Two unequal rooms joined by two doors

The hard box 0 < x < 7, 0 < y < 7 has a thin hard wall at x = 4, open for 0 < y < 1 and 5 < y < 7. Bound the lowest levels of the continuum −∇².

Bounds, including those on the lowest level's shift, are rounded outwards (lower ones down, upper ones up). Gaps, percentages and the shift come from the printed numbers.

Without the wall, the first levels are 2π²/49 = 0.4028 and 5π²/49 = 1.007. With the doors shut, the first is 65π²/784 = 0.81827. At energy E, the mode sin qy with q = mπ/7 has κ = √(q² − E), and with unit value at the wall and zero at both ends, its slope drops there by D = κ(coth 4κ + coth 3κ).

Weinstein's method lowers the levels by relaxing ψ = 0 on the wall to the single condition ∫gψ dy = 0. Take g = 1 on (1, 1.25), 4 on (1.25, 4.75) and 12 on (4.75, 5), so that G = ∫g sin qy dy = [cos(q) + 3 cos(5q/4) + 8 cos(19q/4) − 12 cos(5q)]/q. At E = 0.795:

m | κ | D | G | G²/D ≤
1 | 0.77044i | −13.57 | 14.855 | −16.26
2 | 0.10335 | 0.6080 | 1.253 | 2.59
3 | 1.009 | 2.023 | −2.210 | 2.42
4 | 1.55812 | 3.117 | 2.078 | 1.39
5 | 2.0593 | 4.119 | −3.907 | 3.71
6 | 2.541 | 5.082 | −1.303 | 0.34
7 | 3.0124 | 6.025 | 1.026 | 0.18
8 | 3.478 | 6.956 | −3.017 | 1.31
9 | 3.9396 | 7.879 | 1.299 | 0.22
10 | 4.3985 | 8.797 | 1.488 | 0.26

The later terms add at most 3.16, for a total of at most −0.68. A negative total means that the constraint removes the one level below E, so λ₁ ≥ 0.795. From above, let ψ solve −∇²ψ = Eψ in each room. Across the doors it is piecewise linear, with 0 at the ends and 1 at 0.5, 6 at 5.5 and 5 at 6. Its transform is F = [4 sin(q/2) − 2 sin(q) − 12 sin(5q) + 14 sin(11q/2) + 3 sin(6q)]/q². At E = 0.804:

m | κ | D | F | F²D ≤
1 | 0.77626i | −21.96 | 3.331 | −243.6
2 | 0.04101 | 0.5873 | −5.118 | 15.4
3 | 1.004 | 2.014 | 6.000 | 72.6
4 | 1.5552 | 3.111 | −4.043 | 50.9
5 | 2.057 | 4.114 | 2.576 | 27.3
6 | 2.539 | 5.078 | 0.454 | 1.1
7 | 3.011 | 6.022 | −1.013 | 6.2
8 | 3.4766 | 6.953 | 2.048 | 29.2
9 | 3.9384 | 7.877 | −0.735 | 4.3
10 | 4.3975 | 8.795 | 0.354 | 1.2

The later terms add at most 26.5, for a total of at most −8.9. This has the sign of ∫|∇ψ|² − Eψ², so λ₁ ≤ 0.804. With several functions of each kind the sums become matrices, whose negative eigenvalues count the levels. The first row below starts afresh, with a constant g on each piece of wall and a single hat function in each door, and later rows subdivide these, most finely near the wall's tips.

functions g, ψ | λ₁ | λ₂ | λ₃ | λ₄ | λ₁'s gap/shift | time
1, 2 | 0.772 to 0.808 | 1.00 to 1.27 | 1.296 to 1.390 | 1.62 to 1.82 | 202% | 0.1 s
6, 5 | 0.7991 to 0.8018 | 1.232 to 1.244 | 1.374 to 1.383 | 1.769 to 1.787 | 15% | 0.2 s
12, 11 | 0.80005 to 0.80073 | 1.236 to 1.240 | 1.378 to 1.381 | 1.777 to 1.782 | 3.8% | 0.2 s
22, 25 | 0.800345 to 0.800409 | 1.237 to 1.239 | 1.379 to 1.380 | 1.779 to 1.781 | 0.36% | 0.4 s

The shift of λ₁ from the shut room is 0.01786 to 0.01793, and the table divides by the first. That is 4.3% of what removing the wall would give, with 43% of it open.